Weighted clusters for the mixed-spin (1/2, 1) Heisenberg model on a modulated body-centred cubic lattice, J = (1, 0.2, 0.4)

Spins 1/2 (A sites) and 1 (B sites) sit on an infinite body-centred cubic lattice with a periodic pattern of couplings. Its 3D cell has six sites (A1 to A4, B1, B2), and B1(1,1,0) is B1 shifted by (1,1,0) cells. Each cell's 24 bonds form three symmetry classes:
class 1, J₁ = 1: A1–B1, A1–B1(1,1,0), A2–B2, A2–B2(1,−1,0), A3–B1, A3–B1(−1,−1,0), A4–B2(−1,0,0), A4–B2(0,−1,0) (making one-dimensional strands)
class 2, J₂ = 0.2: A1–A2, A1–A2(1,0,0), A1–A2(0,1,0), A1–A2(1,1,0), A3–A4(0,0,1), A3–A4(1,0,1), A3–A4(0,−1,1), A3–A4(1,−1,1) (making sheets)
class 3, J₃ = 0.4: A1–B1(1,0,0), A1–B1(0,1,0), A2–B2(1,0,0), A2–B2(0,−1,0), A3–B1(−1,0,0), A3–B1(0,−1,0), A4–B2, A4–B2(−1,−1,0) (making one-dimensional strands)
H = Σ J Sᵢ·Sⱼ counts each bond once, with ħ = 1. Bound the ground-state energy per site, e.

Bounds are rounded outwards (lower ones down, upper ones up). Gaps and percentages come from the printed numbers.

Let c₁, c₂, c₃ be the means of ⟨S·S⟩ over each class. Then e = (4/3)c₁ + (4/15)c₂ + (8/15)c₃. Adding angular momenta shows 2c₁ + c₃ ≥ −2 on a three-arm star (A1, B1, B1(1,0,0), B1(1,1,0)) and 2c₁ + 2c₂ ≥ −2 on a four-arm star (A1, A2, A2(1,0,0), B1, B1(1,1,0)). Multiplying by 8/15 and 2/15 and summing gives e ≥ −1.3334.

Any state bounds e from above. These repeat a unit along the given cell vectors, perhaps with commuting or disjoint gates on top, so that interval arithmetic can evaluate them on the infinite lattice.
optimized unit | repeated by | e ≤
six unentangled spins | (1,0,0) (0,1,0) (0,0,1) | −1 + 10⁻⁶
six spins with 24 commuting gates exp(−iθSᶻSᶻ), one a bond, in local axes | (1,0,0) (0,1,0) (0,0,1) | −1.1426
two 12-site clusters | (2,1,0) (1,0,1) (0,2,0) | −1.1193
two 12-site clusters joined by four 4-site and one 3-site gate | (2,0,0) (1,−2,0) (0,0,1) | −1.1382

For Anderson's cluster bound, spread one cell's total couplings, 8 for c₁, 1.6 for c₂ and 3.2 for c₃, over the matching terms in a cluster, to make an operator W. Averaged over its symmetry copies, ⟨W⟩ = 6e in the ground state, so e ≥ λ/6 for its lowest eigenvalue λ. The weights can be tuned, and other terms added with weights that cancel over equivalent places, since neither changes that average. These are six of 50 clusters tried with tuned weights, each the best trade-off of bound and simplicity in its size range, except V, picked as a weaker contrast:
I, A1 with four of its eight neighbours and one further site: A1, A2, A2(1,1,0), B2(1,0,0), A2(1,0,0), A2(0,1,0)
II, B1 with five of its eight neighbours and one further site: B1, A1(−1,−1,0), A1(−1,0,0), A1(0,−1,0), A1, A2, A3
III, a square with six of its 22 neighbours: A1, A2, A1(−1,−1,0), B1, A1(−1,0,0), A1(0,−1,0), A3, A3(1,1,0), A3(1,0,0), A3(0,1,0)
IV, a square with six of its 22 neighbours: A1, A2, B2(1,0,0), A2(1,1,0), A4(1,0,0), A2(1,0,0), A2(0,1,0), B2, B2(1,−1,0), B2(0,−1,0)
V, B1 with its eight neighbours and four further sites: B1, A1(−1,0,0), A1(0,−1,0), A3(1,0,0), A3(0,1,0), A1, A3, A1(−1,−1,0), A3(1,1,0), A2(1,−1,0), A2(−1,1,0), A4(0,1,1), A4(2,−1,1)
VI, B1 with its eight neighbours and six further sites: B1, A1(−1,0,0), A1(0,−1,0), A3(1,0,0), A3(0,1,0), A2, A4(1,0,1), A1, A3, A1(−1,−1,0), A3(1,1,0), A2(1,1,0), A2(−1,−1,0), A4(0,−1,1), A4(2,1,1)

The table has certified lower bounds on e, with the number of free weights in brackets. The gap is from a row's best bound to the best trial state's energy, relative to that energy's magnitude, 1.1426.
cluster | sites | bonds by class | equal weights | tuned weights | added pair terms | added four-site terms | gap | seconds
I | 6 | 2+4+2 | −1.5716 | −1.5538 (1) | none free | none free | 36% | <0.1
II | 7 | 3+4+2 | −1.4209 | −1.4195 (4) | −1.4195 (5) | −1.4195 (15) | 24% | 0.2
III | 10 | 4+4+4 | −1.2984 | −1.2970 (3) | −1.2947 (8) | −1.2947 (58) | 13% | 0.5
IV | 10 | 6+4+7 | −1.3443 | −1.2634 (9) | −1.2618 (13) | −1.2618 (41) | 10% | 3
V | 13 | 4+4+4 | −1.3312 | none free | −1.3138 (1) | none free | 15% | 0.4
VI | 15 | 4+12+4 | −1.2934 | −1.2907 (2) | −1.2901 (6) | not run | 13% | 6
On IV, tuned weights close 40% of the gap from −1.3443, added pair terms 0.79% and added four-site terms none. The 10 sites of IV beat the 13 of V by 0.052.

Number the sites of IV from 1 to 10. Each row's terms share its weight evenly.
for | terms | equal weight | mean in a ground state of that W | tuned weight
c₁ | 2–8, 2–9 | 8/3 | −0.712 | 7.2
c₁ | 3–6, 3–7 | 8/3 | −0.843 | 0.2
c₁ | 5–8, 5–9 | 8/3 | −0.718 | 0.6
c₂ | 1–2 | 0.4 | −0.208 | 1.7
c₂ | 1–4 | 0.4 | −0.491 | 0
c₂ | 1–6, 1–7 | 0.8 | −0.269 | −0.1
c₃ | 2–3 | 16/35 | −0.401 | 1.7
c₃ | 2–10 | 16/35 | −0.458 | 1.6
c₃ | 3–4 | 16/35 | −0.605 | 0
c₃ | 3–5 | 16/35 | −0.395 | 0
c₃ | 5–10 | 16/35 | −0.457 | 0
c₃ | 6–9, 7–8 | 32/35 | −0.494 | −0.1
Equal weights let c₁ be −0.843 on 3–6 but −0.712 on the equivalent 2–8. Tuning gives these two terms the weights 0.10 and 3.6, and both means become −0.695 in a mixture of the tuned W's lowest states. For total Sᶻ = 1, 2, 3, 4, 5, W's lowest levels are −7.5818, −7.5818, −7.5818, −7.5579, −7.5027, and no other sector goes below the least of them. With these rounded weights, interval Cholesky factorization proves W ≥ −7.5819, so e ≥ −1.2637. The table's −1.2634 comes from a separate certificate, with the weights tuned to seven decimals.

That optimum still tells apart operators that the lattice makes equivalent. Added terms equalize the set below, the best of up to four tried, using one of the four further free weights.
added terms | mean beforehand | weight
S·S on 3–8, 3–9 | 0.948 | −0.73
S·S on 8–10, 9–10 | 0.962 | 0.73
The twelve earlier weights are now 7.07, 0.31, 0.62, 1.75, −0.02, −0.13, 1.56, 1.8, 0.01, −0.09, 0.14, −0.22. With this rounding, W ≥ −7.5736, so e ≥ −1.2623, a gain of 0.0014. The table's −1.2618 comes from a separate certificate, with all 13 free weights tuned to seven decimals.

The best lower bound is the table's entry for IV with added pair terms, whose certificate isn't printed. So −1.2618 ≤ e ≤ −1.1426, which is 0.1426 to 0.2618 below the unentangled state's −1. Quantum Monte Carlo on 1536 sites at temperature 1/20 gives an uncertified −1.1689 ± 0.0002, 78% of the way from the lower bound to the upper.
uncertified mean | optimum of cluster IV | best trial state | difference × coefficient in e
c₁ | −0.6920 | −0.6150 | 0.1027
c₂ | −0.2573 | −0.2280 | 0.0078
c₃ | −0.5071 | −0.4910 | 0.0086
The last column adds up to 0.1191, which differs from cluster IV's gap of 0.1192 owing to rounding.

Retuning cluster IV, without added terms, at other values of J₃ gives these bounds, beside its uncertified means:
J₃ | e ≥ | c₁ | c₂ | c₃
−0.2 | −1.1161 | −0.74 | −0.07 | 0.40
0 | −1.0471 | −0.74 | −0.22 | −0.25
0.2 | −1.1398 | −0.72 | −0.25 | −0.42
0.6 | −1.4054 | −0.67 | −0.26 | −0.56
0.8 | −1.5592 | −0.64 | −0.25 | −0.59
1.2 | −1.8892 | −0.60 | −0.24 | −0.64
Used as a trial state at another J₃, the original ground state has energy e + ((4/3)c₃)(J₃ − 0.4), which can't be below that row's bound. Since e ≤ −1.1426, J₃ = 1.2 gives c₃ ≥ (−1.8892 + 1.1426)/(16/15) ≥ −0.700 and J₃ = 0 gives c₃ ≤ (−1.0471 + 1.1426)/(−8/15) ≤ −0.179.